Ising model on the two-layer bcc(110) film, with J₁, J₁′, J₂, W and h

The infinite two-layer bcc(110) film consists of the integer points (x, y, z) with z = 0 or 1 and x + y + z even, with metric R² = x² + 2y² + 2z². Each site has a spin σ = ±1, and H = Σ J σᵢσⱼ + Σ W σᵢσⱼσₖ − Σ h σᵢ, counting each pair once, with couplings labelled by symmetry class. W acts on every image of the triangle (0,0,0), (1,1,0), (1,0,1) (4 per site).

class | R² | example | pairs per site
1 | 3 | (0,0,0) to (1,1,0), Δz = 0 | 2
1′ | 3 | (0,0,0) to (1,0,1), Δz = ±1 | 1
2 | 4 | (0,0,0) to (0,1,1), Δz = ±1 | 1

Bound the ground-state energy per site, E₀, for (J₁, J₁′, J₂, W, h) = (3, 3, −1, −1, 3), (3, 1, 2, 1, 2) and (3, 2, 2, 1, 20).

With spatial averages M = ⟨σ⟩, C = ⟨σᵢσⱼ⟩ and T = ⟨σᵢσⱼσₖ⟩, the energy per site is E = 2J₁C₁ + J₁′C₁′ + J₂C₂ + 4WT − hM. An inequality that holds in every state of a small cluster can be averaged over all the cluster's symmetry images. That makes it a linear constraint on these moments in any configuration, periodic or not. Below, a, b, c, … are the values on a cluster's sites, in order, and brackets give the classes of their pairs. Each step adds a constraint that the last optimum violates, and minimizes E again. The steps were picked from a wider search, with the final certificate known.

For (3, 3, −1, −1, 3), E = −3M + 6C₁ + 3C₁′ − C₂ − 4T. Term by term, E ≥ −17 at the moments (M, C₁, C₁′, C₂, T) = (1, −1, −1, 1, 1).
On the pair a (0,0,0), b (1,1,0) [in class 1], L₁ = ⟨(1−a)(1−b)⟩ = 1 − 2M + C₁ ≥ 0. It was −2 at the last optimum; now linear programming gives E ≥ −14 at (0, −1, −1, 1, 1).
On the triangle a (0,0,0), b (1,1,0), c (1,0,1) [ab in class 1; ac in 1′; bc in 2; abc in T], L₂ = ⟨(1−a)(1−b)(1−c)⟩ = 1 − 3M + C₁ + C₁′ + C₂ − T ≥ 0. It was −1; now E ≥ −13 at (−1/3, −1, −1, 1, 1).
On the sites of L₁, L₃ = ⟨(1+a)(1+b)⟩ = 1 + 2M + C₁ ≥ 0. It was −2/3; now E ≥ −11 at (0, −1, 0, 1, 1).
On (0,0,0), (1,1,0), (1,0,1) [ab in 1; ac in 1′; bc in 2], ⟨(a+b−c)²⟩ = 3 + 2C₁ − 2C₁′ − 2C₂ ≥ 1, as the sum is odd, so L₄ = 1 + C₁ − C₁′ − C₂ ≥ 0. It was −1, but (−1/7, −5/7, −5/7, 1, 1) still reaches −11.
On the sites of L₂, L₅ = ⟨(1+a)(1−b)(1+c)⟩ = 1 + M − C₁ + C₁′ − C₂ − T ≥ 0. It was −8/7; now E ≥ −10 at (0, −1, −1, 1, 0).
The certificate is E + 10 = 2L₂ + (1/2)L₃ + L₄ + 2L₅ + (9/2)(1 + C₁), in which no term is negative. From above, a search of periodic cells suggests σ = −1 only where x ≡ 0 mod 2 (4-site cell). Per cell 8 of 8, 4 of 4 and 0 of 4 pairs are antiparallel, which matches the optimum, so E₀ = −10.
Relative to the ordering energy (a uniformly random configuration’s energy minus this one’s), 10, the gap went 70%, 40%, 30%, 10%, 10%, 0, and dropping one constraint reopens it to 30% (L₂), 3.3% (L₃), 10% (L₄) or 10% (L₅). For general couplings the multipliers are (J₂ − J₁′ − 8W)/2 on L₂, (2J₂ − 2J₁′ − 12W − h)/2 on L₃, −J₁′ − 4W on L₄, (J₁′ − J₂)/2 on L₅ and (4J₁ + 6J₁′ − 4J₂ + 28W + h)/2 on (1 + C₁). Varying h alone, the proof holds for −6 ≤ h ≤ 4.

For (3, 1, 2, 1, 2), E = −2M + 6C₁ + C₁′ + 2C₂ + 4T. With L₁ to L₅, E ≥ −12 at (0, −1, 0, −1, −1).
On the sites of L₄, (a+b+c)² ≥ 1 gives L₆ = 1 + C₁ + C₁′ + C₂ ≥ 0. It was −1; now E ≥ −11 at (0, −1, 1, −1, −1).
On the sites of L₂, L₇ = ⟨(1−a)(1−b)(1+c)⟩ = 1 − M + C₁ − C₁′ − C₂ + T ≥ 0. It was −1; now E ≥ −43/5 at (−1/5, −3/5, 3/5, −1, −1).
On the sites of L₂, L₈ = ⟨(1+a)(1+b)(1+c)⟩ = 1 + 3M + C₁ + C₁′ + C₂ + T ≥ 0. It was −8/5; now E ≥ −25/3 at (1/3, −1/3, 1/3, −1, −1).
On the sites of L₂, L₉ = ⟨(1+a)(1−b)(1−c)⟩ = 1 − M − C₁ − C₁′ + C₂ + T ≥ 0. It was −4/3; now E ≥ −23/3 at (1/3, −1/3, −1/3, −1/3, −1).
On the tetrahedron a (0,0,0), b (1,1,0), c (1,0,1), d (0,1,1) [ab, cd in 1; ac, bd in 1′; ad, bc in 2], ⟨(a+b+c+d−1)²⟩ = 5 − 8M + 4C₁ + 4C₁′ + 4C₂ ≥ 1, so L₁₀ = 1 − 2M + C₁ + C₁′ + C₂ ≥ 0. It was −2/3; now E ≥ −7 at (0, −1, 1, −1, 0).
The certificate is E + 7 = (5/2)L₇ + (3/2)L₈ + 2L₁₀ + (1 + C₂). Take σ = −1 only where y ≡ 0 mod 2 (4-site cell). Per cell 8 of 8, 0 of 4 and 4 of 4 pairs are antiparallel, which matches the optimum, so E₀ = −7.
Relative to the ordering energy, 7, the gap went 71%, 57%, 23%, 19%, 9.5%, 0, and dropping one constraint reopens it to 20% (L₇), 17% (L₈) or 9.5% (L₁₀). The simpler choice of σ = −1 only where z ≡ 0 mod 2 (2-site cell) has moments (0, 1, −1, −1, 0), so the certificate's nonzero term is L₇ = 4, and it lies (5/2)·4 = 10 above the lower bound.

For (3, 2, 2, 1, 20), E = −20M + 6C₁ + 2C₁′ + 2C₂ + 4T. With L₁ to L₁₀, E ≥ −18 at (1, 1, −1, 1, −1).
On (0,0,0), (1,0,1) [in class 1′], L₁₁ = ⟨(1−a)(1−b)⟩ = 1 − 2M + C₁′ ≥ 0. It was −2; now E ≥ −12 at (1/2, 0, 0, 0, −1/2).
The certificate is E + 12 = 2L₁ + (5/2)L₇ + (3/2)L₉ + 3L₁₀ + 3L₁₁. Take σ = −1 only where 2x + z ≡ 0 mod 4 (4-site cell). Per cell 4 of 8, 2 of 4 and 2 of 4 pairs are antiparallel, which matches the optimum, so E₀ = −12.
Relative to the ordering energy, 12, the gap went 50%, 0, and dropping one constraint reopens it to 12% (L₇), 50% (L₉), 17% (L₁₀) or 50% (L₁₁). Dropping just L₁ costs nothing. As C₁′ = −L₁ + (1/4)L₇ − (1/4)L₉ + (1/2)L₁₀ + (1/2)L₁₁, any configuration within ε of E₀ has −(1/2)ε ≤ C₁′ ≤ (1/6)ε.

The searches whose results were kept took 0.8 s.